The mean square radius and kinetic energy of a valence electron in Hellmann's pseudopotential, for l = 1

One particle moves in the 3D continuum with H = −½∇² + V, where V = −1/r + 3 exp(−r)/r. Its lowest state with angular momentum l = 1 is ψ, with energy E₀. Enclose the mean square radius ⟨r²⟩ and the kinetic energy ⟨T⟩, using trial functions that are r exp(−κr) times a polynomial of n terms. Bounds are rounded outwards. Widths are taken from the printed bounds; other table entries, intermediate steps and diagnostics use unrounded values.

The bound τ is rounded up, except where it multiplies another number. The table's energies E and the margin after “within” are rounded up too.

The core term is positive, so V ≥ −1/r, and the second l = 1 level is at least that Coulomb problem's, β = −1/18.

Take the radial trial function φ = g = r exp(−r/4). Averages over the density g²r² are [rᵏ exp(−μr)] = (1/768)(k + 4)!/(1/2 + μ)^(k + 5). Hφ = hg, with h = −1/(2r) − 1/32 + 3 exp(−r)/r. So E = [h] = −1/16 − 1/32 + 1/216 = −77/864 ≈ −0.089120, and [h²] = 1/192 + 1/256 + 1/1024 − 1/432 − 1/3456 + 3/2000 = 3451/384000 ≈ 0.00898698, which before rounding leaves the variance σ² ≈ 0.0010445. By Temple and Eckart, φ's angle to ψ has tan θ ≤ τ = σ/(β − E) = 0.032319/0.033565 ≈ 0.9629.

A small angle alone does not bound an unbounded A. But expanding ⟨ψ|A|φ⟩ about either state shows that their means differ by at most τ(Δ + Δ_ψ), where Δ and Δ_ψ are the standard deviations of A in φ and ψ. For A = r², φ has ⟨A⟩ = 120 and ⟨A²⟩ = 26880, so Δ = 111.7. The gap limits ψ's spread: Aψ's excited part has the energy ½⟨A′²⟩, so Δ_ψ² ≤ ⟨A′²⟩/(2(β − E)) = 59.59⟨r²⟩. The unknown X = ⟨r²⟩ then obeys X ≤ 227.6 + 7.433√X, so X ≤ 370.7. From below, A ≥ 0 is enough (Weinhold): ⟨A⟩ ≥ ⟨ψ|A|φ⟩²/120.0 ≥ (120.0 − 0.9629×111.7)²/(120.0(1 + τ²)) ≈ 0.6682.

Take A = T. For l = 1, the kinetic energy T obeys T/2 − 1/r ≥ −1/4, so T ≤ 2(H + 1/4). The error δ = φ − ψ cos θ has ‖δ‖² ≤ τ²/(1 + τ²) = 0.4812 and, by Temple, ⟨δ|H − E₀|δ⟩ = E − E₀ ≤ σ²/(β − E) = 0.03113. So ⟨δ|T|δ⟩ ≤ 2(0.0311 + 0.481×0.1609) < 0.218. In φ, ⟨A⟩ = 1/32 = 0.03125, and since √⟨A⟩ is a norm, cos θ √⟨A⟩ in ψ is within 0.466 of 0.1768. That gives [0.000, 0.796].

Each row takes the round κ with the least τ, in a range set by a numerical estimate of ⟨r⟩, with round coefficients up to n = 2 and Ritz vectors beyond, all evaluated in exact rationals. The times leave out the search:
n | κ | ms | E | σ | τ | ⟨r²⟩ in φ | in ψ | ⟨T⟩ in φ | in ψ
1 | 1/4 | 0.4 | −0.0891203 | 0.0323 | 0.963 | 120.0 | [0, 371] | 0.03125 | [0.000, 0.796]
2 | 1/2 | 0.7 | −0.101174 | 0.00803 | 0.176 | 53.83 | [38.6, 71.2] | 0.06117 | [0.019, 0.131]
3 | 1/2 | 3 | −0.101536 | 0.00682 | 0.149 | 48.20 | [36.7, 61.6] | 0.06823 | [0.028, 0.128]
4 | 1/2 | 3 | −0.101603 | 0.00464 | 0.101 | 49.11 | [40.7, 58.4] | 0.06833 | [0.039, 0.107]
6 | 2/3 | 5 | −0.101607 | 0.00269 | 0.0584 | 49.00 | [44.2, 54.2] | 0.06838 | [0.0506, 0.0891]
8 | 2/3 | 8 | −0.101609 | 0.000312 | 0.00678 | 49.04 | [48.4, 49.7] | 0.06837 | [0.0661, 0.0707]
12 | 4/5 | 17 | −0.101609 | 2.65×10⁻⁵ | 0.000576 | 49.042 | [48.995, 49.093] | 0.06837 | [0.06818, 0.06856]

The last intervals are 0.20% and 0.56% of their middles wide. Finite differences (uncertified) give ⟨r²⟩ = 49.04 and ⟨T⟩ = 0.06837, and the rest of the spectrum from −0.0481, so β keeps 86% of the gap. The worked φ's true tan θ is 0.54, against 0.97. For ⟨r²⟩, the true Δ_ψ is 40.7, against the last row's bound of 46.2.